Conditions for an energy difference from 2-RDM bounds: one C–O σ bond and one C≡C bond of ethynol with its C1–C2 bond stretched to 1.55 Å

Ethynol (C₂H₂O, SMILES C#CO, with its heavy atoms numbered from the left), with its C1–C2 bond stretched from 1.20 to 1.55 Å. It lies in the xy plane. Bond lengths in Å: C2–O 1.30. We keep 8 electrons in 8 atom-centred combinations of RHF/cc-pVDZ orbitals, and freeze the other 14. They are 1 = sp(C2→O), 2 = sp(O→C2), 3 = sp(C1→C2), 4 = sp(C2→C1), 5 = pz(C1), 6 = pz(C2), 7 = p(C1), 8 = p(C2).

H = Σ h_pq E_pq + ½ Σ (pq|rs)(E_pq E_rs − δ_qr E_ps), where E_pq = a_p†a_q + b_p†b_q, and a and b annihilate up and down electrons. Our bounds are for this finite model, defined by these rounded integrals, with h_pq = h_qp, (pq|rs) = (qp|rs) = (rs|pq) and all others zero. Repulsion integrals under 4 were replaced by their mean field. All energies are in millihartree.
h11 = −3564, h22 = −3299, h33 = −3348, h44 = −3752, h55 = −2803, h66 = −3315, h77 = −2817, h88 = −3343, h12 = −653, h13 = 75, h14 = −30, h17 = 14, h18 = −11, h23 = −97, h24 = −41, h27 = 8, h28 = 4, h34 = −391, h37 = −3, h38 = 2, h47 = 4, h48 = −4, h56 = −41, h78 = −41
(11|11) = 824, (11|22) = 594, (11|33) = 337, (11|44) = 582, (11|55) = 268, (11|66) = 605, (11|77) = 269, (11|88) = 605, (22|22) = 1098, (22|33) = 239, (22|44) = 363, (22|55) = 212, (22|66) = 433, (22|77) = 213, (22|88) = 412, (33|33) = 816, (33|44) = 502, (33|55) = 584, (33|66) = 374, (33|77) = 592, (33|88) = 378, (44|44) = 807, (44|55) = 367, (44|66) = 611, (44|77) = 370, (44|88) = 614, (55|55) = 562, (55|66) = 301, (55|77) = 511, (55|88) = 297, (66|66) = 599, (66|77) = 296, (66|88) = 540, (77|77) = 576, (77|88) = 305, (88|88) = 604
(12|12) = 19, (13|13) = 12, (14|14) = 23, (16|16) = 64, (18|18) = 68, (24|24) = 11, (26|26) = 4, (34|34) = 11, (35|35) = 72, (37|37) = 73, (46|46) = 94, (48|48) = 95, (56|56) = 6, (57|57) = 29, (68|68) = 30, (78|78) = 6
(11|12) = 38, (11|13) = 54, (11|14) = −16, (11|24) = −5, (11|34) = −16, (11|56) = −25, (11|78) = −24, (22|13) = 40, (22|14) = −4, (22|23) = −10, (22|24) = −59, (22|27) = −5, (22|34) = −6, (22|56) = −32, (22|78) = −20, (33|12) = −4, (33|13) = −46, (33|14) = −35, (33|24) = 31, (33|34) = −12, (33|78) = −7, (44|12) = −6, (44|14) = −54, (44|24) = 49, (44|34) = −5, (44|56) = −4, (44|78) = −8, (55|13) = −28, (55|14) = −17, (55|24) = 17, (55|34) = −15, (55|56) = −6, (55|78) = −11, (66|12) = 7, (66|13) = 20, (66|14) = −7, (66|24) = 15, (66|34) = −8, (66|56) = −12, (66|78) = −12, (77|13) = −28, (77|14) = −17, (77|24) = 17, (77|34) = −15, (77|56) = −6, (77|78) = −12, (88|12) = 9, (88|13) = 20, (88|14) = −7, (88|24) = 17, (88|34) = −8, (88|56) = −11, (88|78) = −13
(12|13) = 5, (13|24) = −5, (13|34) = −4, (13|56) = −4, (14|24) = −9, (15|16) = −7, (15|35) = −6, (15|46) = −7, (16|35) = 4, (16|36) = 4, (16|46) = 43, (17|18) = −7, (17|37) = −6, (17|48) = −7, (18|37) = 4, (18|38) = 5, (18|48) = 45, (28|48) = 4, (34|56) = 5, (34|78) = 5, (35|36) = 6, (35|46) = 22, (36|46) = 4, (37|38) = 6, (37|48) = 22, (38|48) = 5, (45|46) = 6, (47|48) = 4, (56|78) = 4

Let Δ be the energy of the lowest doublet with 9 electrons less that of the lowest singlet with 8, which is the energy of attaching an electron within these orbitals. The difference of two lower bounds only estimates Δ. A rigorous window takes each lower bound against the other state's upper bound, so its width is the sum of the two gaps. Which conditions narrow it? The variational 2-RDM (two-electron reduced density matrix) lower bound, or bootstrap, is a semidefinite program. Its unknowns are the one- and two-body moments (expectation values), and it minimizes ⟨H⟩ under conditions that the true state meets. The moments that it finds, the minimizer, need not be those of any state. They can be taken real, and averaged over spin rotations and the changes of orbitals' signs that leave H unchanged. For an open shell, averaging over rotations makes the program smaller but the bound weaker. We start with the sum rules ⟨N⟩ = 8, ⟨E_pq N⟩ = 8⟨E_pq⟩ and ⟨S²⟩ = 0 for the singlet, or ⟨N⟩ = 9, ⟨E_pq N⟩ = 9⟨E_pq⟩ and ⟨S²⟩ = ¾ for the doublet, and with ⟨O†O⟩ ≥ 0 for every O that removes two electrons (the P condition), adds two (Q) or moves one (G). At each step we try further conditions, going on to larger ones, up to a limit, if none gains much. We shortlist them by their results, and from that list keep for both states the cheapest that narrows the window at least nine tenths as much as the best. Where a cost differs between the states we give the larger.

For orbital 1, say, α1 = a1†a1, β1 = b1†b1, α1′ = 1 − α1, n1 = E11, q1 = n1 − 1, S1 is its spin, and s1 projects on single occupation. Numbers are computed in floating point unless they are called proved. Proved bounds are rounded outwards. Unproved energies and gains can be off by 1 in their last digit, as we round them so that they add up. Working uses the printed numbers, an expectation value given without working uses the unrounded moments, and a 0 may be a small number rounded.

The upper bounds come from trial states. Their main configurations are given as the number of electrons in each orbital, with their weights rounded down.
With 8 electrons, the lowest singlet eigenvector is at −17013.890, with 11111111 14.8%, 02111111 8.9%, 11021111 5.5%, 11201111 4.6%, 11112011 4.4%, 02021111 3.6%.
With 9 electrons, the lowest doublet eigenvector is at −16776.706, with 11111121 10.6%, 11111112 8.2%, 02111121 7.1%, 02111112 6.1%, 11021121 5.6%, 11112012 5.0%.
They put Δ at 237.184.

Step 1. P, Q and G leave gaps of 17.640 and 27.607. So the difference of the two lower bounds has an error of −9.967, and the window on Δ has width 45.247.

We look at the singlet. We show a few of the moments, rounded, in units of 10⁻³. We mostly pick ones that differ a lot from the trial state's, or that a test below depends on.
moment | meaning | trial state | minimizer
q5q6 | excess electrons in pz(C1) times excess electrons in pz(C2) | −342 | −346
S5·S7 | spin correlation of pz(C1) and p(C1) | 58 | 70
S5·S8 | spin correlation of pz(C1) and p(C2) | −69 | −89
S6·S7 | spin correlation of pz(C2) and p(C1) | −69 | −88
E41 | an electron from sp(C2→O) to sp(C2→C1) | 30 | 33
E61E64 | electrons from sp(C2→O) to pz(C2) and from sp(C2→C1) to pz(C2) | −7 | −20
E63E54 | electrons from sp(C1→C2) to pz(C2) and from sp(C2→C1) to pz(C1) | 34 | 54
Against the trial state, the minimizer changes the terms of H that move no electrons by −25.38. Among the others, it saves most on moving an electron from sp(C2→O) to sp(C2→C1) (−4.65).

To find the numbered tests, we scan thousands of simple inequalities at the minimizer, and pick a few that it breaks, favouring short ones with a large estimated gain. For contrast, we sometimes add one that it meets.

Erdahl's T1 condition is ⟨O†O + OO†⟩ ≥ 0 for any sum O of products of three annihilators. The three-body terms cancel.
(1) This tests the amplitude for moving two electrons from sp(C1→C2) and sp(C2→C1) to pz(C1) and pz(C2) with the T1 operators u = a5b5a6, v = a3a4b5 and w = b5a7a8, writing (u,v) for ⟨u†v + vu†⟩.
(u,u) = ⟨α5β5α6 + α5′β5′α6′⟩ = ⟨1 − α5 − β5 − α6 + α5β5 + α5α6 + β5α6⟩ = 1000 − 570 − 570 − 429 + 243 + 9 + 318 = 1
(v,v) = ⟨α3α4β5 + α3′α4′β5′⟩ = ⟨1 − α3 − α4 − β5 + α3α4 + α3β5 + α4β5⟩ = 1000 − 461 − 540 − 570 + 6 + 234 + 337 = 6
(w,w) = ⟨β5α7α8 + β5′α7′α8′⟩ = ⟨1 − β5 − α7 − α8 + β5α7 + β5α8 + α7α8⟩ = 1000 − 570 − 498 − 501 + 234 + 342 + 9 = 16
(u,v) = ⟨−a5†a6†a4a3⟩ = 4
(u,w) = ⟨−a7†a8†a6a5⟩ = 2
(v,w) = ⟨a7†a8†a4a3⟩ = −4
For O = 3u − 2v − w, (O,O) = 9(1) + 4(6) + 16 − 12(4) − 6(2) + 4(−4) = −27, which is impossible. The trial state gives 11.9.

We look at the doublet.
moment | meaning | trial state | minimizer
q5 | excess electrons in pz(C1) | 153 | 328
q6 | excess electrons in pz(C2) | −153 | 17
S7·S8 | spin correlation of p(C1) and p(C2) | −3 | −188
E41 | an electron from sp(C2→O) to sp(C2→C1) | 56 | 57
E87 | an electron from p(C1) to p(C2) | 471 | 609
Against the trial state, the minimizer changes the terms of H that move no electrons by −39.23. Among the others, it saves most on moving an electron from p(C1) to p(C2) (−40.69).

(2) X = q5 + q6, the electrons in pz(C1) and pz(C2) less 2, takes integer values, so X² ≥ X.
⟨X⟩ = ⟨q5 + q6⟩ = 328 + 17 = 345
⟨X²⟩ = ⟨2 − s5 − s6 + 2 q5q6⟩ = 2000 − 547 − 677 + 2(−236) = 304
⟨½X(X − 1)⟩ = ½(304) − ½(345) = −20.5, which is impossible. The trial state gives 4.3. Mixing in 20.5/24.8 ≈ 83% of the trial state would repair it, so alone it can close at most that much of the gap.

(3) W = 8 S3·S4 + 3 S3·S6 vanishes unless sp(C1→C2) has an unpaired electron. If only orbital 4 has one too, W ≥ −6, and if only 6 has, W ≥ −9/4. If both have, W is 11/4 in the quartet and −25/4 or ¾ in the doublets. So W ≥ −(25/4) s3.
⟨(25/4) s3 + 8 S3·S4 + 3 S3·S6⟩ = (25/4)(586) + 8(−431) + 3(−58) = 40.5, so it holds. The trial state gives 112.

T2 is like T1, but for products of a creator followed by two annihilators. Braces limit O to some orbitals. Three sets in braces give the orbitals for each of O's three factors. Doublet or quartet limits O to that spin. We can ask that a few orbitals have a positive reduced density matrix, with only the electron numbers and spins that the other orbitals can complete. Its higher moments are new unknowns, shared with any other condition on those orbitals.
A condition's cost is its number of Lagrange multipliers: one for an equation or inequality, and r(r + 1)/2 for each spin block with r rows, which makes 6304 for P, Q and G. Its gain is the rise in the bound when we add it and solve again.
To search for good orbitals for a type of condition, we estimate the gains of many choices for one state, solve with up to three of the most promising, and list the best for that state. Other candidates may just take the orbitals of a numbered test. In all we solve with 24 conditions, and list 12. From a long list like this one we also drop some at random, but never the best of all for that state.
condition | cost | singlet's gain | doublet's gain | error | width
(2) alone | 1 | 0.000 | 0.113 | −9.854 | 45.134
(1) with any coefficients | 6 | 0.152 | 0.000 | −10.119 | 45.095
(2) for every choice of orbitals | 28 | 0.000 | 0.134 | −9.833 | 45.113
T1 on {2,3}{1,2,4}{1,3,4} | 181 | 1.491 | 1.093 | −10.365 | 42.663
doublet T1 on {1,2,3,4} | 210 | 1.550 | 1.271 | −10.246 | 42.426
density matrices of {1,2,7}, {3,4,5}, {3,4,6} and {3,4,8} | 420 | 0.218 | 0.262 | −9.923 | 44.767
T2 on {1,2,7} | 423 | 0.042 | 0.085 | −9.924 | 45.120
density matrix of {5,6,7,8} | 945 | 0.558 | 4.656 | −5.869 | 40.033
T2 on {1,2,3,4} | 2380 | 2.599 | 1.407 | −11.159 | 41.241
T1 on {1,2,3,4,7,8} | 2695 | 3.445 | 3.114 | −10.298 | 38.688
T1 on {3,4}{4,5,6,7,8}{1,3,5,6,7,8} | 2740 | 1.729 | 1.743 | −9.953 | 41.775
T2 on {1,3,4,5,6,7,8}†{3,7,8}{3,4,7,8} | 6468 | 0.469 | 0.801 | −9.635 | 43.977
We keep T1 on {1,2,3,4,7,8}, and the gaps become 14.195 and 24.493.

Step 2. The doublet has the larger gap. The unit is now 10⁻⁴.
moment | meaning | trial state | minimizer
q6 | excess electrons in pz(C2) | −1530 | 344
S7·S8 | spin correlation of p(C1) and p(C2) | −31 | −2093
E87 | an electron from p(C1) to p(C2) | 4711 | 6234
E87q5 | an electron from p(C1) to p(C2), times excess electrons in pz(C1) | 739 | 2733
E87q6 | an electron from p(C1) to p(C2), times excess electrons in pz(C2) | −749 | 680

The negative eigenvalues of the whole T1 matrix, over spin orbitals, add up to −3342 in those units, with most weight on products of the orbitals 568 (8%), 126 (7%), 567 (5%) and 678 (5%). Those of T2 add up to −12030, led by 3†34 (2%), 4†34 (2%), 4†36 (1%) and 5†12 (1%).

(4) This tests the amplitude for moving an electron from p(C1) to p(C2) with the T1 operators u = a5a6b8, v = a5a6b7 and w = a5b6a8.
(u,u) = ⟨α5α6β8 + α5′α6′β8′⟩ = ⟨1 − α5 − α6 − β8 + α5α6 + α5β8 + α6β8⟩ = 797
(v,v) = ⟨α5α6β7 + α5′α6′β7′⟩ = ⟨1 − α5 − α6 − β7 + α5α6 + α5β7 + α6β7⟩ = 944
(w,w) = ⟨α5β6α8 + α5′β6′α8′⟩ = ⟨1 − α5 − β6 − α8 + α5β6 + α5α8 + β6α8⟩ = 2837
(u,v) = ⟨−b8†b7 + b8†b7α5 + b8†b7α6⟩ = 912
(u,w) = ⟨−a6†b8†b6a8⟩ = 359
(v,w) = ⟨−a8†b6†b7a6⟩ = −90
For O = 7u − 6v − w, (O,O) = 49(797) + 36(944) + 2837 − 84(912) − 14(359) + 12(−90) = −6840, which is impossible. The trial state gives 3263.

(5) X = α5 + α6 + β7 + β8 − 2 takes integer values, so X(X − 1) ≥ 0.
⟨½X(X − 1)⟩ = ⟨3 − 2 α5 − 2 α6 − 2 β7 − 2 β8 + α5α6 + α5β7 + α5β8 + α6β7 + α6β8 + β7β8⟩ = 30000 − 2(6697) − 2(5172) − 2(6644) − 2(6363) + 1881 + 3991 + 4373 + 3586 + 2776 + 3017 = −128, which is impossible. The trial state gives 59. So alone it can close at most 128/187 ≈ 68% of the gap.

We solve with 11 conditions, and list 9.
condition | cost | singlet's gain | doublet's gain | error | width
(5) alone | 1 | 0.000 | 0.276 | −10.022 | 38.412
T1 on {5}{6}{7,8} | 13 | 0.000 | 0.359 | −9.939 | 38.329
T1 on {5,6,7,8} | 220 | 0.076 | 0.628 | −9.746 | 37.984
density matrix of {5,6,7,8} | 945 | 0.643 | 5.009 | −5.932 | 33.036
density matrices of {1,2,3,4} and {3,4,5,7} | 1890 | 4.021 | 3.476 | −10.843 | 31.191
density matrices of {1,2,3,4} and {5,6,7,8} | 1890 | 2.760 | 7.029 | −6.029 | 28.899
T2 on {5,6,7,8} | 2380 | 0.285 | 1.350 | −9.233 | 37.053
quartet T2 on {3,4,5,6,7,8} | 4095 | 2.267 | 1.828 | −10.737 | 34.593
doublet T1 on {3,5,6}{1,4,5,6,8}{1,2,3,4,6,7,8} | 6555 | 3.866 | 2.390 | −11.774 | 32.432
We keep the density matrices of {1,2,3,4} and {5,6,7,8}, and the gaps become 11.435 and 17.464.

Step 3. The doublet has the larger gap.
moment | meaning | trial state | minimizer
q6 | excess electrons in pz(C2) | −1530 | −114
S7·S8 | spin correlation of p(C1) and p(C2) | −31 | −1527
E87 | an electron from p(C1) to p(C2) | 4711 | 5890
E65q1 | an electron from pz(C1) to pz(C2), times excess electrons in sp(C2→O) | −2390 | −1992
E25E62 | electrons from pz(C1) to sp(O→C2) and from sp(O→C2) to pz(C2) | −5680 | −4838

(6) This tests the amplitude for moving an electron from pz(C1) to pz(C2) with the T1 operators u = a1a2b6, v = a1a2b5 and w = b1a2a6.
(u,u) = ⟨α1α2β6 + α1′α2′β6′⟩ = ⟨1 − α1 − α2 − β6 + α1α2 + α1β6 + α2β6⟩ = 12
(v,v) = ⟨α1α2β5 + α1′α2′β5′⟩ = ⟨1 − α1 − α2 − β5 + α1α2 + α1β5 + α2β5⟩ = 65
(w,w) = ⟨β1α2α6 + β1′α2′α6′⟩ = ⟨1 − β1 − α2 − α6 + β1α2 + β1α6 + α2α6⟩ = 2540
(u,v) = ⟨−b6†b5 + b6†b5α1 + b6†b5α2⟩ = 50
(u,w) = ⟨−a1†b6†b1a6⟩ = 128
(v,w) = ⟨−a6†b1†b5a1⟩ = −11
For O = 18u − 10v − w, (O,O) = 324(12) + 100(65) + 2540 − 360(50) − 36(128) + 20(−11) = −9900, which is impossible. The trial state gives 7344.

We solve with 11 conditions, and list 6.
condition | cost | singlet's gain | doublet's gain | error | width
T1 on {1,2,5,6} | 220 | 0.279 | 0.286 | −6.022 | 28.334
T2 on {1,2,5,6} | 2380 | 0.297 | 0.245 | −6.081 | 28.357
doublet T1 on {5,6}{1,2,4,6,8}{1,2,3,4,5,8} | 2415 | 1.066 | 1.167 | −5.928 | 26.666
quartet T2 on {1,2,3,4,7,8} | 4095 | 0.056 | 0.781 | −5.304 | 28.062
T1 on {3,5,6}{1,2,4,6,8}{1,2,3,4,5,8} | 4591 | 1.473 | 1.436 | −6.066 | 25.990
T2 on {1,3,4,5,6,7,8}†{5,6,7}{5,6,7,8} | 6468 | 0.238 | 0.000 | −6.267 | 28.661
We keep T1 on {3,5,6}{1,2,4,6,8}{1,2,3,4,5,8}, and the gaps become 9.962 and 16.028.

In one more step we find no promising test that differs much from the earlier ones. We solve with 8 conditions, but the one that we would keep narrows the window by only 7%. We stop without it.

T2′ extends T2 by letting each of its two squares add its own single annihilators, on any of the same orbitals, to O.
For comparison, P, Q and G would leave 8.231 and 19.426 with all of T1 at a cost of 15792, or 1.816 and 2.870 with all of T2′ at a cost of 164856.

For the member of the multiplet with Sz = S, which S₊ annihilates, instead of the average over rotations, P, Q and G alone would cost 18200 and leave an energy gap of 18.671 for the doublet.

For the conditions that we kept, the Lagrange multipliers write H as a constant plus terms with nonnegative expectation values (a sum-of-squares certificate, too long to print). Rounding them and the trial states, checking in exact arithmetic and rounding the result outwards proves −17023.852 ≤ E(singlet) ≤ −17013.889 and −16792.735 ≤ E(doublet) ≤ −16776.706.
So 221.154 ≤ Δ ≤ 247.146.